The occupation of 14a′ in SiH₂Cl⁻ from density matrices under an energy cap

SiH₂Cl⁻ has the mirror plane yz, with z pointing from Si to Cl and the SiH₂ bisector tilted by ω from −z towards +y. It has Si–H = 1.56 Å, Si–Cl = 2.28 Å, ∠HSiH = 91° and ω = 81°. Ĥ is the Coulomb Hamiltonian of 10 electrons (24 more are frozen) in 8 orbitals: 11a′² 3a″² 12a′² 4a″² 13a′² of Hartree–Fock (RHF) in aug-cc-pVDZ, and the 3 virtual combinations closest to the STO-3G space. Its rounded integrals define a finite-basis problem, not the continuum one. Energies are in mEh, with totals counted from E(RHF) = −749.639 Eh. The Fock levels are 11a′ −286 (70% on Cl), 3a″ −278 (56% on Cl), 12a′ −254 (93% on Cl), 4a″ −218, 13a′ −101 (77% on Si), 14a′ 463 (82% on Si), 5a″ 594 (67% on Si) and 15a′ 697 (59% on Si). Percentages are uncertified weights of orbitals on sets of like atoms and, below, of vectors in excitations i → a of the RHF determinant (only the largest are listed).

ψ is the lowest of 606 ¹A′ states (in Cs), and A is the occupation of 14a′, the number of electrons in that orbital. Operators are projected on these states. Enclose ⟨A⟩ in ψ by semidefinite programs over the 583 elements of the one- and two-electron density matrices, given the electron number N, the spin S and an upper bound U on the energy. Bounds are rounded outwards. Widths are taken from the printed bounds; other table entries, intermediate steps and diagnostics use unrounded values.

The one-electron matrix of A has the rounded eigenvalues 0 (×7), 1. Filling the unrounded ones from either end with 5 pairs gives A₋ = 0 ≤ A ≤ A₊ = 2. Every state has ⟨O†O⟩ ≥ 0 for O ~ aa (D), a†a† (Q) and a†a (G), and ⟨O†O + OO†⟩ ≥ 0 for aaa (T1) and a†aa (T2). For O ~ a†a that keep its spin and spatial symmetry, the eigenstate ψ also obeys 13 Brillouin equations ⟨[Ĥ, O]⟩ = 0 (B) and, being the lowest, stability, ⟨[O†, [Ĥ, O]]⟩ ≥ 0 (St). So ⟨A⟩ lies between the extremes of A over all density matrices that pass these tests and have ⟨Ĥ⟩ ≤ U; no gap is needed. With U = −22.02, from full CI, verified dual solutions give these intervals, whose widths are in units of 0.0118, the distance from RHF's 0 to the uncertified true 0.0118:
conditions | largest block | seconds | energy ≥ | ⟨A⟩ | width
D and occupations ≤ 2 | 21 | 0.59 | −3385 | [A₋, A₊] | 170
DQ | 21 | 1.4 | −46 | [A₋, 0.15] | 13
DQG | 34 | 2.2 | −25.0 | [0.002, 0.041] | 3.3
DQG + B | 34 | 2.3 | −25.0 | [0.002, 0.041] | 3.3
DQG + T1 + T2 | 260 | 110 | −22.053 | [0.0100, 0.0138] | 0.32
DQG + T1 + T2 + B | 260 | 120 | −22.053 | [0.0100, 0.0138] | 0.32

B removes under 3% of the DQG width. It cannot raise the energy bound, since the relaxed set is closed under orbital rotations. T1 and T2 take the distance from that bound to U from 2.98 to 0.033, for which a square-root law predicts a width of 0.039×√(0.033/2.98) ≈ 0.0041; it is 0.0038. Keeping occupations between 0 and 2, DQG + B gives [0.001, 0.058] without D, [0.001, 0.075] without Q and [A₋, 0.14] without G.

On states of this N and S, with the squares O†O sorted by O's spin, the DQG certificates read, with rounded multipliers, A − 0.002 ⪰ 0.00111(U − Ĥ) + squares, whose mean in ψ includes 37% from singlet G, 20% from triplet G and 20% from singlet D; and 0.041 − A ⪰ 0.00573(U − Ĥ) + squares, whose mean in ψ includes 30% from singlet G, 25% from singlet Q and 19% from triplet G. DQG's extreme one-electron density matrices (uncertified) differ most in:
element | of A | at the minimum | in ψ | at the maximum
11a′–14a′ | 0 | 0.003 | 0.019 | 0.045
14a′ | 1 | 0.002 | 0.012 | 0.041
13a′ | 0 | 1.989 | 1.985 | 1.965
13a′–14a′ | 0 | 0.001 | 0.006 | 0.018
The minimum has |⟨[Ĥ, O]⟩| = 6.2 for the rotation of 11a′ into 14a′, and a violated doublet T2 condition, led by a†(4a″) a(13a′) a(15a′). The maximum has |⟨[Ĥ, O]⟩| = 16 for the rotation of 11a′ into 14a′, and a violated doublet T2 condition, led by a†(14a′) a(15a′) a(4a″).

Looser caps give these intervals, beside the extremes over genuine states under the same cap:
cap U | all ¹A′ states (uncertified) | DQG | DQG + B | DQG + B + St
none | – | [A₋, A₊] | [A₋, A₊] | [A₋, A₊]
0 (RHF) | [0.00, 0.12] | [A₋, 0.14] | [A₋, 0.14] | [A₋, 0.14]
−21.6 (CISD) | [0.006, 0.020] | [0.001, 0.044] | [0.001, 0.043] | [0.001, 0.043]
−22.02 (full CI) | [0.0109, 0.0127] | [0.002, 0.041] | [0.002, 0.041] | [0.002, 0.041]